A wire network of eight cells at flux 1/6 per square

· · · 1 ·
2 3 4 1 5
6 7 4 · 8

Equal digits mark the unit squares of one cell, and thin wires follow the cells' outlines. With f = 1/6 flux quanta per square, bound the lowest eigenvalue λ of (−i d/ds − a)², where a is the vector potential along a wire and junctions are Kirchhoff. In a superconductor, λ sets the Little–Parks shift of Tc.

Bounds are rounded outwards (lower ones down, upper ones up). Percentages come from the printed bounds.

From the picture's lower left corner, the junctions are at A(1, 2), B(2, 2), C(3, 2), D(4, 2), E(0, 1), F(1, 1), G(2, 1), H(3, 1), I(4, 1), J(5, 1), K(1, 0), L(2, 0). A ring of length P whose flux is δ from an integer costs at least (2πδ/P)². Share out each wire's kinetic energy among rings:

cells enclosed | wires | P | flux | level | share | share×level ≥
1 | CD CH DI HI | 6 | 1/3 | π²/81 | 1/6 | 0.0203
4 | BC BG CH GL HL | 6 | 1/3 | π²/81 | 1/6 | 0.0203
8 | IJ IJ′ | 4 | 1/6 | π²/144 | 1/2 | 0.0342
1, 4 | BC BG CD DI GL HI HL | 10 | 2/3 | π²/225 | 1/6 | 0.0073
1, 5 | CD CH DJ HI IJ | 8 | 1/2 | π²/64 | 1/3 | 0.0514
2, 3 | AB AE BG EF FG | 6 | 1/3 | π²/81 | 1/6 | 0.0203
2, 6 | AE AF EK FK | 6 | 1/3 | π²/81 | 1/3 | 0.0406
3, 4 | AB AF BC CH FG GL HL | 8 | 1/2 | π²/64 | 1/6 | 0.0257
4, 7 | BC BG CH FG FK HL KL | 8 | 1/2 | π²/64 | 1/6 | 0.0257
5, 8 | DI DJ IJ′ | 6 | 1/3 | π²/81 | 1/2 | 0.0609
6, 7 | EF EK FG GL KL | 6 | 1/3 | π²/81 | 1/6 | 0.0203
2, 3, 7 | AB AE BG EF FK GL KL | 8 | 1/2 | π²/64 | 1/6 | 0.0257
3, 6, 7 | AB AF BG EF EK GL KL | 8 | 1/2 | π²/64 | 1/6 | 0.0257
1, 2, 3, 4, 6, 7 | AB AE BC CD DI EK HI HL KL | 14 | 4/3 | π²/441 | 1/6 | 0.0037
1, 2, 3, 4, 5, 6, 7 | AB AE BC CD DJ EK HI HL IJ KL | 16 | 3/2 | π²/256 | 1/6 | 0.0064

No wire's shares may exceed 1 in all, and each wire collects share×level from every ring through it. The phase θ is for later.

wire | cells beside it | ℓ | θ = 2πf∫x dy | share used | cost per probability
AB | 3 | 1 | 0 | 1 | 0.0203 + 0.0257 + 0.0257 + 0.0257 + 0.0037 + 0.0064 = 0.1075
AE | 2 | 2 | 0 | 1 | 0.0203 + 0.0406 + 0.0257 + 0.0037 + 0.0064 = 0.0967
AF | 2, 3 | 1 | −π/3 | 2/3 | 0.0406 + 0.0257 + 0.0257 = 0.0920
BC | 4 | 1 | 0 | 1 | 0.0203 + 0.0073 + 0.0257 + 0.0257 + 0.0037 + 0.0064 = 0.0891
BG | 3, 4 | 1 | −2π/3 | 1 | 0.0203 + 0.0073 + 0.0203 + 0.0257 + 0.0257 + 0.0257 = 0.1250
CD | 1 | 3 | −π/3 | 1 | 0.0203 + 0.0073 + 0.0514 + 0.0037 + 0.0064 = 0.0891
CH | 1, 4 | 1 | −π | 1 | 0.0203 + 0.0203 + 0.0514 + 0.0257 + 0.0257 = 0.1434
DI | 1, 5 | 1 | −4π/3 | 1 | 0.0203 + 0.0073 + 0.0609 + 0.0037 = 0.0922
DJ | 5 | 2 | −5π/3 | 1 | 0.0514 + 0.0609 + 0.0064 = 0.1187
EF | 2, 6 | 1 | 0 | 2/3 | 0.0203 + 0.0203 + 0.0257 + 0.0257 = 0.0920
EK | 6 | 2 | 0 | 1 | 0.0406 + 0.0203 + 0.0257 + 0.0037 + 0.0064 = 0.0967
FG | 3, 7 | 1 | 0 | 2/3 | 0.0203 + 0.0257 + 0.0257 + 0.0203 = 0.0920
FK | 6, 7 | 1 | −π/3 | 2/3 | 0.0406 + 0.0257 + 0.0257 = 0.0920
GL | 4, 7 | 1 | −2π/3 | 1 | 0.0203 + 0.0073 + 0.0257 + 0.0203 + 0.0257 + 0.0257 = 0.1250
HI | 1 | 1 | 0 | 1 | 0.0203 + 0.0073 + 0.0514 + 0.0037 + 0.0064 = 0.0891
HL | 4 | 2 | −π | 1 | 0.0203 + 0.0073 + 0.0257 + 0.0257 + 0.0037 + 0.0064 = 0.0891
IJ | 5, 8 | 1 | 0 | 1 | 0.0342 + 0.0514 + 0.0064 = 0.0920
IJ′ | 8 | 3 | π/3 | 1 | 0.0342 + 0.0609 = 0.0951
KL | 7 | 1 | 0 | 1 | 0.0257 + 0.0203 + 0.0257 + 0.0257 + 0.0037 + 0.0064 = 0.1075

The cheapest wire bounds the whole, so λ ≥ 0.0891, set by BC, CD, HI and HL. From above, London's trial state has constant modulus. If its phase winds (0, 0, 0, 1, 0, 0, 0, 0) times around the cells, its loop currents 2πj obey Kirchhoff's equations, with lengths as resistances and winding − flux as the source:

6j₁ − j₄ − j₅ = −1/3
4j₂ − j₃ − j₆ = −1/6
−j₂ + 4j₃ − j₄ − j₇ = −1/6
−j₁ − j₃ + 6j₄ − j₇ = 1 − 1/3
−j₁ + 4j₅ − j₈ = −1/6
−j₂ + 4j₆ − j₇ = −1/6
−j₃ − j₄ − j₆ + 4j₇ = −1/6
−j₅ + 4j₈ = −1/6

Thus j ≈ (−0.05298, −0.07269, −0.05140, 0.08515, −0.06968, −0.07269, −0.05140, −0.05909), and Σj×(right side) ≈ 0.13725. Times 4π², over the total length 27, this gives λ ≤ 0.2007. The windings (0, 0, 0, 0, 0, 0, 0, 0) give the next-lowest value, 0.2398.

Solving on each wire gives an exact count. The levels below k² number Σ⌊kℓ/π⌋ plus the negative pivots of the Hermitian matrix with diagonal Σ cot kℓ and off-diagonals −Σexp(iθ)/sin kℓ.

Here every kℓ is below π, so only the pivots count.

k | pivots, A to L | count
0.403 | 5.65, 5.89, 3.97, 3.40, 3.84, 5.56, 4.04, 3.60, 4.00, 0.174, 2.57, 0.0099 | 0
0.4031 | 5.65, 5.88, 3.96, 3.39, 3.84, 5.56, 4.04, 3.60, 3.99, 0.172, 2.57, −0.0099 | 1

The count gives 0.162409 ≤ λ ≤ 0.162490. The rings reach 55% of that upper bound, and London's exceeds it by 24%.

The three methods at this and other fields:

flux f | rings' bound, best shares | λ | London's bound | windings
1/20 | 0.0114 | 0.0213 to 0.0214 | 0.0216 | (0, 0, 0, 0, 0, 0, 0, 0)
1/10 | 0.0397 | 0.0810 to 0.0811 | 0.0864 | (0, 0, 0, 0, 0, 0, 0, 0)
1/6 | 0.0950 | 0.162409 to 0.162490 | 0.201 | (0, 0, 0, 1, 0, 0, 0, 0)
1/5 | 0.0939 | 0.205 to 0.206 | 0.241 | (0, 0, 0, 1, 0, 0, 0, 0)
3/10 | 0.107 | 0.261 to 0.262 | 0.381 | (1, 0, 0, 1, 0, 0, 0, 0)
2/5 | 0.0631 | 0.233 to 0.234 | 0.459 | (1, 0, 1, 1, 0, 1, 0, 0)
1/2 | 0.111 | 0.195 to 0.196 | 0.393 | (1, 0, 1, 1, 0, 1, 0, 1)